Raising a lower bound a few pairs of Majorana operators at a time: 2 electrons in 3 orbitals of [H₂B···H···H]⁺ with H1 1.21 Å from B and 1.48 Å from H5

The reacting complex [H₂B···H···H]⁺, with H1 1.21 Å from B and 1.48 Å from H5, in a straight line. We keep 2 electrons in 3 localized RHF/def2-SVP orbitals, and freeze the other 6. Filled in the mean field: 1 = σ(B–H1–H5). Empty: 2 = p(B), 3 = σ*(H1–H5).

Let a_p and b_p remove an up and a down electron from orbital p, and E_pq = a_p†a_q + b_p†b_q. Then H = Σ h_pq E_pq + ½ Σ (pq|rs) (E_pq E_rs − δ_qr E_ps) is defined by these rounded integrals, with h_pq = h_qp and (pq|rs) = (qp|rs) = (rs|pq). Any others are set to zero. That can drop small repulsion integrals, apart from their mean field, which we add to h. With that and the rounding, this H is only a model of the active space. Energies are in millihartree.
h11 = −1448, h22 = −814, h33 = −1004, h13 = −93
(11|11) = 564, (11|22) = 351, (11|33) = 416, (22|22) = 480, (22|33) = 220, (33|33) = 606
(12|12) = 20, (13|13) = 110, (23|23) = 2
(11|13) = 93, (22|13) = 69, (33|13) = −90
(12|23) = 4

Number the spin orbitals so that c_p = a_p and c_(p+3) = b_p. Take the Majorana operators x_j = c_j† + c_j and w_j = c_j† − c_j, the second without its usual factor of i, to keep everything real. They all anticommute, and x_j† = x_j, w_j† = −w_j, x_j² = 1 and w_j² = −1. The occupation of spin orbital j is (1 − x_j w_j)/2. Then H is the average of this sum and its image under the exchange of up and down, j ↔ j + 3:
−1932.5 + 464 x1w1 + 24.5 x1w3 − 24.5 w1x3 + 14 x2w2 + 121 x3w3 + 165.5 x1w1x2w2 + 153 x1w1x3w3 + 141 x1w1x4w4 + 46.5 x1w3x4w4 − 46.5 w1x3x4w4 + 175.5 x1w1x5w5 + 208 x1w1x6w6 + 32.5 x1x2w2w3 + 5 x1w2x4w5 − 10 x1w2w4x5 + 2 x1w2x5w6 − 2 x1w2w5x6 + 27.5 x1w3x4w6 − 55 x1w3w4x6 + 34.5 x1w3x5w5 − 45 x1w3x6w6 − 32.5 w1x2w2x3 + 5 w1x2w4x5 − 2 w1x2x5w6 + 2 w1x2w5x6 + 27.5 w1x3w4x6 − 34.5 w1x3x5w5 + 45 w1x3x6w6 + 109 x2w2x3w3 + 120 x2w2x5w5 + 110 x2w2x6w6 + 0.5 x2w3x5w6 − x2w3w5x6 + 0.5 w2x3w5x6 + 151.5 x3w3x6w6

E₀ is the lowest energy of this finite-basis H for N↑ = 1 up and N↓ = 1 down electrons. ⟨H⟩ is linear in the moments, the expectation values of products of Majorana operators. As H is real, we can take the state to be real. Then products that are minus their own adjoint have moment zero, and so do those that change N↑ by an odd number. We also average the state over the exchange, so that images have the same moment. Minimizing ⟨H⟩ over all values of the moments that meet a chosen set of necessary conditions is a semidefinite program, and gives a lower bound (the moment or sum-of-squares hierarchy, or bootstrap).

The conditions that we impose are:
- Box bounds: every moment is within ±1.
- The square O†O has ⟨O†O⟩ ≥ 0 for every real combination O of the operators in a chosen basis, so that their moment matrix ⟨A†B⟩ is positive semidefinite. The basis can hold 1 and any product of two Majorana operators. The matrix has two blocks: mixed, for those that change N↑ by one, and same-spin, for the others. A moment enters the program when it first appears in H or in a condition, so a larger basis can bring new unknowns. So we test a candidate on the known part of its matrix, leaving out the operators whose products with it are new moments.
- Sum rules: ⟨(2N↑ − 2)P⟩ = ⟨(2N↓ − 2)P⟩ = 0 for every operator P that the basis can hold, where 2N↑ = 3 − x1w1 − x2w2 − x3w3 and 2N↓ = 3 − x4w4 − x5w5 − x6w6.

This H is small enough to diagonalize, so we do that first. To make a trial state, we take the main kets of the exact lowest state, and optimize and round their amplitudes. This trial state, which we don't normalize, gives an upper bound. Its kets give the occupations of the spin orbitals, whose creators stand in that order.
ψ = 200|100100⟩ − 28|001001⟩ − 12|001100⟩ − 12|100001⟩ − 3|010010⟩
Its energy is U ≈ −2347.685, and its correlation energy, counted from its first ket, is 15.7. By the gap we mean U minus the lower bound, and by a gain or loss a rise or fall of the lower bound. We also use E₀ to judge our progress and decide when to stop.

We start with these operators in the basis:
Block same-spin: all but x4x5, x4w5, x4x6, x4w6, w4x5, w4w5, w4x6, w4w6, x5x6, x5w6, w5x6 and w5w6
The bound is then −2486.0.

At each step we look for single operators or small groups that would rule out the current minimizer, and shortlist them, mainly by cheap estimates that use ψ. We try each candidate by solving again, and keep the one that raises the bound most per operator. Those that we show or work through are picked afterwards: the winner, and a sample that favours large gains and violations. Choices are made before rounding, and ties or very near ties are broken arbitrarily. Gains, losses and computed bounds follow from the rounded gaps, so a very small gain or loss shows as zero. Moments, matrix entries, weights and other diagnostics are each rounded from unrounded values, so they can disagree in the last digits, or show as zero when small. Numbers are computed in floating point unless they are called proved. Proved bounds are rounded outwards, and the windows between them come from the printed numbers, as do percentages. By the minimizer we mean the optimal moments, taken near their analytic centre if they aren't unique.

In tables, O combines the new operators, and perhaps some already in the basis, so that its square has a negative average at the minimizer.

Step 1. The gap is 138.3. We try 22 candidates, and show 8.
The off-diagonal moments that lower the minimizer's energy most, relative to ψ, are ⟨x1w3w4x6⟩ = 1 (0.27 in ψ; coefficient −55 in ⟨H⟩, counting every term with this moment), ⟨x1w3x4w6⟩ = −1 (−0.27 in ψ; coefficient 27.5 in ⟨H⟩), ⟨w1x3w4x6⟩ = −1 (−0.27 in ψ; coefficient 27.5 in ⟨H⟩) and ⟨x1w3x5w5⟩ = −0.22 (0.10 in ψ; coefficient 34.5 in ⟨H⟩).
add | O | ⟨O†O⟩ | in ψ | gain
x4w5, w4x5, x5w6 | x2w3 − w2x3 + 0.7 x5w6 − 0.6 w4x5 + 0.5 x4w5 | −5.0 | 1.7 | 28.7
x4w5, x5w6, w5x6 | x2w3 − w2x3 − 0.9 w5x6 + 0.8 x5w6 + 0.6 x4w5 | −7.7 | 0.46 | 24.5
x4w6 | x4w6 + 0.7 x1w3 − 0.7 w1x3 + 0.7 w1w3 | −0.80 | 0.83 | 73.9
w4x5 | w4x5 − 0.9 x2w3 + 0.9 w2x3 | −2.2 | 1.1 | 18.5
w4x6 | w4x6 − 0.7 x1w3 + 0.7 w1x3 − 0.7 w1w3 | −0.80 | 0.83 | 73.9
w5x6 | w5x6 − 0.9 x2w3 + 0.9 w2x3 | −2.2 | 1.1 | 5.5
x1x5, x1w5, w2w6 | x1x5 − 0.7 x1w5 + 0.7 w2w6 | −0.82 | 0.58 | 2.0
x1x5, w2w4, w2w6 | x1x5 + 0.7 w2w4 + 0.7 w2w6 | −0.82 | 1.9 | 1.8
We keep x4w6.

The dual solution is a certificate: it writes ⟨H⟩ as the bound plus nonnegative terms, such as weighted squares. A term's slack is its value in ψ, so the slacks add up to the gap and show where the bound, or ψ, falls short. In a tight certificate, an operator's square can therefore have a large weight only if the operator nearly annihilates ψ. A certificate's split into squares isn't unique, so squares that we quote in different places can come from different splits.

Step 2. The gap is 64.4. We try 22 candidates, and show 8.
Terms with most slack, taking at most one from each block: 28(1 + ⟨w1x3w4x6⟩) has 20; the square of x3w3 + 0.93 w1x3 − 0.88 w1w3 − 1.44 + … with weight 56 has 14.
Off the diagonal, the energy is lowered most by ⟨w1x3w4x6⟩ = −1 (−0.27 in ψ; coefficient 27.5 in ⟨H⟩), ⟨x1w2w4x5⟩ = 1 (0.03 in ψ; coefficient −10 in ⟨H⟩), ⟨x1w3w4x6⟩ = 0.42 (0.27 in ψ; coefficient −55 in ⟨H⟩) and ⟨x1w2x4w5⟩ = −1 (−0.03 in ψ; coefficient 5 in ⟨H⟩).
The minimizer has ⟨x2w3x5w6⟩ = −1 (0.00 in ψ; coefficient 0.5 in ⟨H⟩), ⟨x2w3w5x6⟩ = 1 (0.00 in ψ; coefficient −1 in ⟨H⟩), ⟨x1w2x5w6⟩ = −1 (0.00 in ψ; coefficient 2 in ⟨H⟩), ⟨x1x2w2w3⟩ = 0.06, ⟨x1w2w5x6⟩ = 1 and ⟨x2w2x3w3⟩ = 0.89. For O = x2w3 − w2x3 + 0.8 x4w5 + 0.8 x5w6,
⟨O†O⟩ = 3.28 − 2⟨x2w2x3w3⟩ + 1.6⟨x1w2x5w6⟩ + 1.6⟨x2w3x5w6⟩ − 1.6⟨x1w2w5x6⟩ − 1.6⟨x2w3w5x6⟩ − 1.28⟨x1x2w2w3⟩ = 3.28 (diagonal) − 8.26 (cross terms) = −4.98, against 1.3 in ψ.
Adding x4w5 and x5w6 would bring in the new moments ⟨w1x3x4w5⟩ and ⟨w1x3x5w6⟩, and constrain ⟨x1w2w4x5⟩, ⟨x1w2x4w5⟩, ⟨x1w2x5w6⟩, ⟨x1w2w5x6⟩ and 3 more, whose box-bound terms have slack 10 + 5 + 2 + 2 + 4 = 23. They gain 22.0, and separately they gain 18.6 and 5.5.
Other candidates:
add | O | ⟨O†O⟩ | in ψ | gain
x4w5 | x2w3 − w2x3 + x4w5 | −2.8 | 1.1 | 18.6
w4x5 | x2w3 − w2x3 − w4x5 | −2.8 | 1.1 | 18.6
w4x6 | w1x3 + 0.7 x1x3 + 0.7 w4x6 | −0.67 | 0.27 | 14.4
x1x5, x1w5, w2w6 | x1x5 − 0.7 x1w5 + 0.7 w2w6 | −0.82 | 0.58 | 2.0
x1x6, w2x5, w2w5 | w2w5 + 0.7 x1x6 − 0.7 w2x5 | −0.82 | 0.58 | 2.0
x1w6, x2x5, w2x5 | w2x5 + 0.7 x1w6 − 0.7 x2x5 | −0.82 | 0.58 | 2.0
x1w6, w2x5, w2w5 | w2x5 + 0.7 x1w6 − 0.7 w2w5 | −0.82 | 0.58 | 2.0
We keep x4w5.

Step 3. The gap is 45.8. We try 22 candidates, and show 7.
Terms with most slack: 28(1 + ⟨w1x3w4x6⟩) has 20; the square of w1x3 − 0.95 w1w3 + 0.94 x3w3 − 1.55 + … with weight 49 has 14; 5.0(1 + ⟨w1x2w4x5⟩) has 5.
(a) The minimizer has ⟨x2w3w5x6⟩ = 1 (0.00 in ψ; coefficient −1 in ⟨H⟩), ⟨w2x3w5x6⟩ = −1 (0.00 in ψ; coefficient 0.5 in ⟨H⟩) and ⟨x2w2x3w3⟩ = 0.89. For O = x2w3 − w2x3 − w5x6,
⟨O†O⟩ = 3 − 2⟨x2w2x3w3⟩ − 2⟨x2w3w5x6⟩ + 2⟨w2x3w5x6⟩ = 3.00 − 1.78 − 2.00 − 2.00 = −2.78, against 1.1 in ψ.
Adding w5x6 would bring in the new moment ⟨w1x3w5x6⟩, and constrain ⟨w1x2w5x6⟩, ⟨x2w3w5x6⟩ and ⟨w2x3w5x6⟩, whose box-bound terms have slack 2.0 + 1.0 + 0.5 = 3.5. It gains 3.4.
(b) The minimizer has ⟨w1x3w4x6⟩ = −1 (−0.27 in ψ; coefficient 27.5 in ⟨H⟩) and ⟨x3w3⟩ = 0.89. For O = w1x3 − 0.7 w1w3 + 0.7 w4x6,
⟨O†O⟩ = 1.98 − 1.4⟨x3w3⟩ + 1.4⟨w1x3w4x6⟩ = 1.98 − 1.25 − 1.40 = −0.67, against 0.27 in ψ.
Adding w4x6 would bring in the new moments ⟨w1x3w4x5⟩, ⟨w1x3x5w6⟩ and ⟨w1x3w5x6⟩, and constrain ⟨w1x3w4x6⟩, whose box-bound term has slack 20.2. It gains 14.4.
Gains from other candidates: w4x5 → 8.6; x5w6 → 3.4; w1x5, x2w6 and w2w6 → 1.8; w1w5, x2x6 and x2w6 → 1.0; w1x6, x2w5 and w2w5 → 1.8.
We keep w4x6.

Step 4. The gap is 31.4. We try 22 candidates, and show 11.
Terms with most slack: the square of x3w3 + 0.98 x6w6 − 0.83 x1w3 − 1.72 + … with weight 36 has 19; 5.0(1 + ⟨w1x2w4x5⟩) has 5.
(a) The minimizer has ⟨w1x2x5w6⟩ = 1 (0.00 in ψ; coefficient −2 in ⟨H⟩), ⟨w1x2w5x6⟩ = −1 (0.00 in ψ; coefficient 2 in ⟨H⟩) and ⟨x2w2x3w3⟩ = 0.85. For O = x2w3 − w2x3 − w4x5,
⟨O†O⟩ = 3 − 2⟨x2w2x3w3⟩ − 2⟨w1x2x5w6⟩ + 2⟨w1x2w5x6⟩ = 3.00 − 1.70 − 2.00 − 2.00 = −2.70, against 1.1 in ψ.
Adding w4x5 gains 8.6.
(b) The minimizer has ⟨x2w3x5w6⟩ = −1 (0.00 in ψ; coefficient 0.5 in ⟨H⟩) and ⟨x2w3w5x6⟩ = 1 (0.00 in ψ; coefficient −1 in ⟨H⟩). For O = x2w3 − w2x3 + x5w6,
⟨O†O⟩ = 3 − 2⟨x2w2x3w3⟩ + 2⟨x2w3x5w6⟩ − 2⟨x2w3w5x6⟩ = 3.00 − 1.70 − 2.00 − 2.00 = −2.70, against 1.1 in ψ.
Adding x5w6 gains 3.4.
Gains from other candidates: w4x5, x5w6 and w5x6 → 10.7; x5w6 and w5x6 → 6.0; x1x6, w1x6 and x2w5 → 0.9; x1w6, w1w6 and x2x5 → 0.9; w1w4, w1w6 and x2x5 → 1.6; w1x5, w1w5 and x2x6 → 1.9; w1x6, w1w6 and x2x5 → 0.9; w1x6, w1w6 and x2w5 → 0.9; w1w6, x2x5 and w2x5 → 1.9.
We keep w4x5.

Step 5. The gap is 22.77. We try 22 candidates, and show 9.
Terms with most slack: the square of x3w3 + 0.98 x6w6 − 0.83 x1w3 − 1.72 + … with weight 36 has 19.
(a) The minimizer has ⟨x2w3x5w6⟩ = −1 (0.00 in ψ; coefficient 0.5 in ⟨H⟩), ⟨x2w3w5x6⟩ = 1 (0.00 in ψ; coefficient −1 in ⟨H⟩) and ⟨x2w2x3w3⟩ = 0.85. For O = x2w3 − w2x3 + x5w6,
⟨O†O⟩ = 3 − 2⟨x2w2x3w3⟩ + 2⟨x2w3x5w6⟩ − 2⟨x2w3w5x6⟩ = 3.00 − 1.70 − 2.00 − 2.00 = −2.70, against 1.1 in ψ.
Adding x5w6 gains 1.50.
(b) The minimizer has ⟨w2x3w5x6⟩ = −1 (0.00 in ψ; coefficient 0.5 in ⟨H⟩). For O = x2w3 − w2x3 − w5x6,
⟨O†O⟩ = 3 − 2⟨x2w2x3w3⟩ − 2⟨x2w3w5x6⟩ + 2⟨w2x3w5x6⟩ = 3.00 − 1.70 − 2.00 − 2.00 = −2.70, against 1.1 in ψ.
Adding w5x6 gains 1.50.
Gains from other candidates: x5w6 and w5x6 → 2.08; x2w5, w2w5 and w3x6 → 0.92; x2w5, x3x6 and w3x6 → 0.48; x2x6, w2x6 and w3w5 → 0.92; x2x6, w3x5 and w3w5 → 0.92; w2x5, x3w6 and w3w6 → 0.48; w2w6, x3x5 and x3w5 → 0.92.
We keep x5w6.

Step 6. The gap is 21.27. We try 18 candidates, and show 4.
Off the diagonal, the energy is lowered most by ⟨x1w3w4x6⟩ = 0.51 (0.27 in ψ; coefficient −55 in ⟨H⟩), ⟨x1w3x4w6⟩ = −0.51 (−0.27 in ψ; coefficient 27.5 in ⟨H⟩), ⟨w1x3w4x6⟩ = −0.51 (−0.27 in ψ; coefficient 27.5 in ⟨H⟩) and ⟨x1w3x5w5⟩ = 0.04 (0.10 in ψ; coefficient 34.5 in ⟨H⟩).
Gains from some candidates: w5x6 → 0.58; x2w5, w2w5 and x3x6 → 0.47; x2x6, w2x6 and x3w5 → 0.47; w2x5, w2w5 and x3x6 → 0.47.
A larger group can help where its members can't. So when progress is slow, we may also add many of a block's operators at once, and repeatedly drop those that the certificate needs least. Of the groups along the way that are small enough for one step (never over 14) and keep over 15% of the gain that the pruning starts with, we take the one that gains most per operator. Blocks that lack fewer than four operators are left out. A dash means that the operators added gain too little to be worth pruning, or that pruning left no such group.
block | missing operators | gain from all | group left by pruning | its gain | per operator
same-spin | 7 | 0.58 | – | – | –
mixed | 36 | 21.27 | x1x4, x3x4, x3w6, w3x4, w3x6, w3w6 | 20.21 | 3.37
We keep x1x4, x3x4, x3w6, w3x4, w3x6 and w3w6.

Step 7. The gap is 1.055. We try 23 candidates, and show 7.
Terms with most slack: 0.50(1 + ⟨w2x3w5x6⟩) has 0.50; the square of w1x2 − w1w2 − 0.32 x1w2 + 0.32 x1x2 + … with weight 69 has 0.37.
(a) The minimizer has ⟨w2x3w5x6⟩ = −1 (0.00 in ψ; coefficient 0.5 in ⟨H⟩), ⟨x2w2x3w3⟩ = 0.95 and ⟨x2w3w5x6⟩ = 0.07. For O = w2x3 − 0.7 x2w3 + 0.7 w5x6,
⟨O†O⟩ = 1.98 − 1.4⟨x2w2x3w3⟩ + 1.4⟨w2x3w5x6⟩ − 0.98⟨x2w3w5x6⟩ = 1.98 − 1.33 − 1.40 − 0.07 = −0.82, against 0.65 in ψ.
Adding w5x6 would constrain ⟨w2x3w5x6⟩, whose box-bound term has slack 0.50. It gains 0.596.
(b) The minimizer has ⟨x3w3⟩ = 0.95. For O = x3x6 + 0.7 w2w5 − 0.7 x3w6,
⟨O†O⟩ = 1.98 + 1.4⟨w2x3w5x6⟩ − 1.4⟨x3w3⟩ = 1.98 − 1.40 − 1.33 = −0.75, against 0.65 in ψ.
Adding w2w5 and x3x6 would bring in the new moments ⟨x1x3x4x6⟩ and ⟨w2w3w5w6⟩, and constrain ⟨w2x3w5x6⟩, whose box-bound term has slack 0.50. They gain 0.493, though neither helps alone.
Gains from other candidates: x5x6 → 0.022; w5w6 → 0.043; x2x6, w2x6 and x3w5 → 0.459; w2x5, w2w5 and x3x6 → 0.562; w2x6, x3w5 and w3w5 → 0.351.
We keep w5x6.

Step 8. The gap is 0.459. We try 22 candidates, and show 6.
add | O | ⟨O†O⟩ | in ψ | gain
x1w4, w1x4 | x1x4 + 0.5 x1w4 + 0.5 w1x4 − 0.3 x3x4 + 0.28 w3w6 + 0.23 w3x4 | −0.0013 | 0.0010 | 0.005
x1w4, w1w4, w1w6 | x1w4 + 0.5 x1x4 + 0.49 w1w4 + 0.26 w3x6 + 0.09 w1w6 + 0.09 x3x4 | −0.0011 | 0.0012 | 0.022
x1x6, w1x4, w1w4 | w1x4 + 0.5 x1x4 + 0.48 w1w4 + 0.28 x3w6 − 0.1 w3x4 + 0.06 x1x6 | −0.0011 | 0.0012 | 0.017
w1x4, w1w4 | w1x4 + 0.5 x1x4 + 0.5 w1w4 − 0.3 w3x4 + 0.28 x3w6 + 0.23 x3x4 | −0.0013 | 0.0010 | 0.015
w1x4, w1w4, w1x6 | w1x4 + 0.5 w1w4 + 0.48 x1x4 + 0.28 x3w6 − 0.09 w1x6 − 0.06 x3x4 | −0.0012 | 0.0012 | 0.020
x2w5, w2x5, w2w5 | w2w5 − 0.5 x2w5 − 0.5 w2x5 + 0.1 x1x4 | −0.0051 | 0.0050 | 0.438
We keep x2w5, w2x5 and w2w5. To see why x2w5 and w2w5 go together, note that x2w5|100100⟩ = w2w5|100100⟩. So this ket of ψ is annihilated by x2w5 − w2w5. Its square averages to 0.001 in ψ, against 1.0 for x2w5 alone. The new certificate has x2w5 in the square of w2w5 − 0.53 w2x5 − 0.47 x2w5 + 0.09 x3w6 + …, with weight 196.

With 15 operators added, the bound is −2347.706 and the gap is 0.021. We stop here, because little is left to gain in this way.

Gains from completing one block: same-spin → 0.019; mixed → 0.019.
Putting every allowed operator into the basis would leave a gap of 0.002.

To see which of the first 7 choices still matter, we take each out of the final basis in turn:
operators | gain when added | loss if removed now
x4w6 | 73.9 | 10.51
x4w5 | 18.6 | 0.139
w4x6 | 14.4 | 21.00
w4x5 | 8.6 | 4.86
x5w6 | 1.50 | 0.499
x1x4, x3x4, x3w6, w3x4, w3x6, w3w6 | 20.21 | 20.67
w5x6 | 0.596 | 0.499

The sum-of-squares certificate for the conditions that we chose, rounded to rational numbers and verified in exact arithmetic, proves E₀ ≥ −2347.706. These are some of its main squares:
weight | operator | slack
198 | w2w5 − 0.53 w2x5 − 0.47 x2w5 − 0.05 w3x6 + … | 0.010
191 | w3w6 − 0.55 x3w6 − 0.41 w3x6 − 0.33 x3x4 + … | 0.008
98 | x1w2 − x1x2 + 0.09 w2x3 − 0.09 x2x3 + … | 0.002
32 | x1w3 − 0.99 x1x3 − 0.6 x3w3 + 0.56 x6w6 + … | 0.0001
Note that w2w5|100100⟩ = w2x5|100100⟩. So this ket of ψ is annihilated by w2w5 − w2x5. Its square averages to 0.001 in ψ, against 1.0 for w2w5 alone.
Note that w3w6|100100⟩ = x3w6|100100⟩. So this ket of ψ is annihilated by w3w6 − x3w6. Its square averages to 0.090 in ψ, against 1.0 for w3w6 alone.
Note that x1w2|100100⟩ = x1x2|100100⟩. So this ket of ψ is annihilated by x1w2 − x1x2. Its square averages to 0.001 in ψ, against 1.0 for x1w2 alone.

With the trial state, we have proved −2347.706 ≤ E₀ ≤ −2347.684, a window of 0.022, or 0.14% of ψ's correlation energy. Our earlier diagonalization gave E₀ ≈ −2347.686, so the lower bound is off by 0.020 and the upper by 0.002.